Bazley's projection for a perturbed Coulomb problem in three dimensions

(a) A particle in three dimensions has H = −∇² + V with V = V₀ + P, V₀ = −6/r and P = r/(4(r + 1)) (ħ²/2m = 1). E₀ is its lowest energy. Bound E₀ from below using only matrix elements of 1/P.
(b) As in (a), with P = r/(r + 1).

Bounds are rounded outwards (lower ones down, upper ones up). Gaps and percentages come from the rounded numbers as printed.

(a) The ground state has no node, so work among radial states. Here ∇²ψ = ψ″ + 2ψ′/r, with weight r².

With V₀ alone the levels are eₙ = −9/(n + 1)², so E₀ ≥ −9. As P > 0, Cauchy–Schwarz gives P ≥ Σ|φᵢ⟩(M⁻¹)ᵢⱼ⟨φⱼ| over the first few eigenfunctions, with Mᵢⱼ = (φᵢ, φⱼ/P). This leaves all other levels unmoved. Here 1/P = 4 + 4/r. In units of ‖φ₀‖², the weighted integral of rⁿe^(−kr) is 108(n + 2)!/k^(n + 3).

Start with φ₀ = e^(−3r):
  M₀₀ = ∫(4/r + 4)e^(−6r) = 12 + 4 = 16
The lowest level moves to −9 + 1/16 = −143/16, which is under e₁ = −9/4 and so bounds E₀.

Add φ₁ = (1 − 3r/2)e^(−3r/2), of energy −9/4 and squared norm 8:
  M₀₁ = ∫(4/r − 2 − 6r)e^(−9r/2) = 64/3 − 128/27 − 256/27 = 64/9
  M₁₁ = ∫(4/r − 8 − 3r + 9r²)e^(−3r) = 48 − 64 − 24 + 96 = 56
On this span the operator is diag(e) + M⁻¹diag(‖φ‖²) = [[−76473/8560, −36/535], [−9/1070, −4491/2140]]. Its characteristic equation 34240E² + 377748E + 641925 = 0 has no root below −8.934, which is under e₂ = −1 and so bounds E₀.

Upper bound. Take ψ = (1 + r)φ with φ = e^(−11r/3), where the prefactor cancels the denominator of P. Averaging over the normalized φ², ⟨rⁿ⁺¹⟩/⟨rⁿ⟩ = 3(n + 3)/22, so ⟨1/r⟩ = 11/3, ⟨r⟩ = 9/22 and ⟨r²⟩ = 27/121. Then
  norm = ⟨r² + 2r + 1⟩ = 27/121 + 9/11 + 1 = 247/121
  kinetic = ⟨121r²/9 + 176r/9 + 64/9⟩ = 3 + 8 + 64/9 = 163/9
  potential = ⟨r²/4 − 23r/4 − 12 − 6/r⟩ = 27/484 − 207/88 − 12 − 22 = −35135/968
and E₀ ≤ (163/9 − 35135/968)/(247/121) = −12187/1368 < −8.9086.

So −8.9340 ≤ E₀ ≤ −8.9086, a gap of 33% of the shift that P causes (0.0777). Numerically (uncertified) E₀ ≈ −8.92231. On the same scale the lower bounds −9.0000, −8.9375 and −8.9340 miss it by 100%, 20% and 15%, and the upper by 18%.

(b) With V₀ alone the levels are eₙ = −9/(n + 1)², so E₀ ≥ −9. Here 1/P = 1 + 1/r.

Start with φ₀ = e^(−3r):
  M₀₀ = ∫(1/r + 1)e^(−6r) = 3 + 1 = 4
The lowest level moves to −9 + 1/4 = −35/4, which is under e₁ = −9/4 and so bounds E₀.

Add φ₁ = (1 − 3r/2)e^(−3r/2), of energy −9/4 and squared norm 8:
  M₀₁ = ∫(1/r − 1/2 − 3r/2)e^(−9r/2) = 16/3 − 32/27 − 64/27 = 16/9
  M₁₁ = ∫(1/r − 2 − 3r/4 + 9r²/4)e^(−3r) = 12 − 16 − 6 + 24 = 14
On this span the operator is diag(e) + M⁻¹diag(‖φ‖²) = [[−18693/2140, −144/535], [−18/535, −3519/2140]]. Its characteristic equation 8560E² + 88848E + 122877 = 0 has no root below −8.737, which is under e₂ = −1 and so bounds E₀.

Upper bound. Take ψ = (1 + r)φ with φ = e^(−15r/4), where the prefactor cancels the denominator of P. Averaging over the normalized φ², ⟨rⁿ⁺¹⟩/⟨rⁿ⟩ = 2(n + 3)/15, so ⟨1/r⟩ = 15/4, ⟨r⟩ = 2/5 and ⟨r²⟩ = 16/75. Then
  norm = ⟨r² + 2r + 1⟩ = 16/75 + 4/5 + 1 = 151/75
  kinetic = ⟨225r²/16 + 165r/8 + 121/16⟩ = 3 + 33/4 + 121/16 = 301/16
  potential = ⟨r² − 5r − 12 − 6/r⟩ = 16/75 − 2 − 12 − 45/2 = −5443/150
and E₀ ≤ (301/16 − 5443/150)/(151/75) = −20969/2416 < −8.679.

So −8.737 ≤ E₀ ≤ −8.679, a gap of 19% of the shift that P causes (0.310). Numerically (uncertified) E₀ ≈ −8.6902. On the same scale the lower bounds −9.000, −8.750 and −8.737 miss it by 100%, 19% and 15%, and the upper by 3.6%.